Local energies for the transverse-field Ising model on an octahedron

The bonds ⟨ij⟩ are 1–2, 1–3, 1–4, 1–5, 2–3, 2–4, 2–6, 3–5, 3–6, 4–5, 4–6, 5–6. With Pauli matrices, H = Σ J ZᵢZⱼ − Σ h Xᵢ. Enclose the lowest eigenvalue E₀ for
  (a) J = −2; h = 3
  (b) J = −1; h = 3
  (c) J = −1; h = 1

Bounds are rounded outwards (lower ones down, upper ones up). Percentages come from the rounded numbers as printed.

(a) No off-diagonal element is positive, so by Perron–Frobenius some ground state is nonnegative and has every symmetry. Up to the site permutations (1 2 3 6 5 4), (1 6) and (1 2 6 5), and flipping all spins, the amplitudes (with their weights) are ψ₁ on ↑↑↑↑↑↑ (2), ψ₂ on ↓↑↑↑↑↑ (12), ψ₃ on ↓↓↑↑↑↑ (24), ψ₄ on ↓↑↑↑↑↓ (6), ψ₅ on ↓↓↓↑↑↑ (8), ψ₆ on ↓↓↑↑↓↑ (12). The weight w counts the configurations that share an amplitude. H is symmetric for the squared norm Σ wψ², and ⟨H⟩ = Σ wψ(Hψ)/Σ wψ². On the amplitudes, H acts as
  (Hψ)₁ = −24ψ₁ − 18ψ₂
  (Hψ)₂ = −3ψ₁ − 8ψ₂ − 12ψ₃ − 3ψ₄
  (Hψ)₃ = −6ψ₂ − 6ψ₅ − 6ψ₆
  (Hψ)₄ = −6ψ₂ + 8ψ₄ − 12ψ₆
  (Hψ)₅ = −18ψ₃
  (Hψ)₆ = −12ψ₃ − 6ψ₄ + 8ψ₆
The row sums are −42, −26, −18, −10, −18, −10, so E₀ ≥ −42 (Gershgorin).

For any positive ψ, the lowest level is a weighted average of the entry-by-entry ratios Hψ/ψ, as the overlap of ψ with that nonnegative ground state shows. So the least ratio is a lower bound (Barta), while ⟨H⟩ is an upper bound. ψ = (6, 2, 1, 1, 1, 1) gives Hψ = (−180, −49, −24, −16, −18, −10), with ratios −30, −24.5, −24, −16, −18, −10. The least gives E₀ ≥ −30, and ⟨H⟩ = (−2160 − 1176 − 576 − 96 − 144 − 120)/(72 + 48 + 24 + 6 + 8 + 12) = −2136/85 ≤ −25.1294.

ψ = (17, 4, 2, 1, 2, 1) gives Hψ = (−480, −110, −42, −28, −36, −22), with ratios of about −28.24, −27.5, −21, −28, −18, −22. The least gives E₀ ≥ −480/17 ≥ −28.2353, and ⟨H⟩ = (−16320 − 5280 − 2016 − 168 − 576 − 264)/(578 + 192 + 96 + 6 + 32 + 12) = −6156/229 ≤ −26.8820.

ψ = (65, 13, 4, 3, 3, 2) gives Hψ = (−1794, −356, −108, −78, −72, −50), with ratios of about −27.6, −27.38, −27, −26, −24, −25. The least gives E₀ ≥ −138/5 = −27.6, and ⟨H⟩ = (−233220 − 55536 − 10368 − 1404 − 1728 − 1200)/(8450 + 2028 + 384 + 54 + 72 + 48) ≤ −27.4969.

Hence −27.6 ≤ E₀ ≤ −27.4969, a gap of 2.9% of the trial energy's depth below the best unsymmetrized configuration (at −24). Numerically (uncertified) E₀ ≈ −27.5061, so the lower bound has 91% of the slack.

(b) Now
  (Hψ)₁ = −12ψ₁ − 18ψ₂
  (Hψ)₂ = −3ψ₁ − 4ψ₂ − 12ψ₃ − 3ψ₄
  (Hψ)₃ = −6ψ₂ − 6ψ₅ − 6ψ₆
  (Hψ)₄ = −6ψ₂ + 4ψ₄ − 12ψ₆
  (Hψ)₅ = −18ψ₃
  (Hψ)₆ = −12ψ₃ − 6ψ₄ + 4ψ₆
The row sums are −30, −22, −18, −14, −18, −14, so E₀ ≥ −30.

ψ = (6, 3, 2, 2, 2, 2) gives Hψ = (−126, −60, −42, −34, −36, −28), with ratios −21, −20, −21, −17, −18, −14. The least gives E₀ ≥ −21, and ⟨H⟩ = (−1512 − 2160 − 2016 − 408 − 576 − 672)/(72 + 108 + 96 + 24 + 32 + 48) = −1836/95 ≤ −19.3263.

ψ = (13, 6, 4, 3, 4, 3) gives Hψ = (−264, −120, −78, −60, −72, −54), with ratios of about −20.31, −20, −19.5, −20, −18, −18. The least gives E₀ ≥ −264/13 ≥ −20.3077, and ⟨H⟩ = (−6864 − 8640 − 7488 − 1080 − 2304 − 1944)/(338 + 432 + 384 + 54 + 128 + 108) = −7080/361 ≤ −19.6121.

ψ = (54, 23, 14, 11, 13, 10) gives Hψ = (−1062, −455, −276, −214, −252, −194), with ratios of about −19.67, −19.78, −19.71, −19.45, −19.38, −19.4. The least gives E₀ ≥ −455/23 ≥ −19.7827, and ⟨H⟩ = (−114696 − 125580 − 92736 − 14124 − 26208 − 23280)/(5832 + 6348 + 4704 + 726 + 1352 + 1200) ≤ −19.6718.

Hence −19.7827 ≤ E₀ ≤ −19.6718, a gap of 1.4% of the trial energy's depth below the best unsymmetrized configuration (at −12). Numerically E₀ ≈ −19.6728, so the lower bound has over 99% of the slack.

(c) Now
  (Hψ)₁ = −12ψ₁ − 6ψ₂
  (Hψ)₂ = −ψ₁ − 4ψ₂ − 4ψ₃ − ψ₄
  (Hψ)₃ = −2ψ₂ − 2ψ₅ − 2ψ₆
  (Hψ)₄ = −2ψ₂ + 4ψ₄ − 4ψ₆
  (Hψ)₅ = −6ψ₃
  (Hψ)₆ = −4ψ₃ − 2ψ₄ + 4ψ₆
The row sums are −18, −10, −6, −2, −6, −2, so E₀ ≥ −18.

ψ = (4, 1, 1, 1, 1, 1) gives Hψ = (−54, −13, −6, −2, −6, −2), with ratios −13.5, −13, −6, −2, −6, −2. The least gives E₀ ≥ −27/2 = −13.5, and ⟨H⟩ = (−432 − 156 − 144 − 12 − 48 − 24)/(32 + 12 + 24 + 6 + 8 + 12) = −408/47 ≤ −8.6808.

ψ = (20, 3, 1, 1, 1, 1) gives Hψ = (−258, −37, −10, −6, −6, −2), with ratios of about −12.9, −12.33, −10, −6, −6, −2. The least gives E₀ ≥ −129/10 = −12.9, and ⟨H⟩ = (−10320 − 1332 − 240 − 36 − 48 − 24)/(800 + 108 + 24 + 6 + 8 + 12) = −6000/479 ≤ −12.5260.

ψ = (77, 10, 2, 2, 1, 1) gives Hψ = (−984, −127, −24, −16, −12, −8), with ratios of about −12.78, −12.7, −12, −8, −12, −8. The least gives E₀ ≥ −984/77 ≥ −12.7793, and ⟨H⟩ = (−151536 − 15240 − 1152 − 192 − 96 − 96)/(11858 + 1200 + 96 + 24 + 8 + 12) ≤ −12.7528.

Hence −12.7793 ≤ E₀ ≤ −12.7528, a gap of 3.5% of the trial energy's depth below the best unsymmetrized configuration (at −12). Numerically E₀ ≈ −12.7587, so the lower bound has 78% of the slack.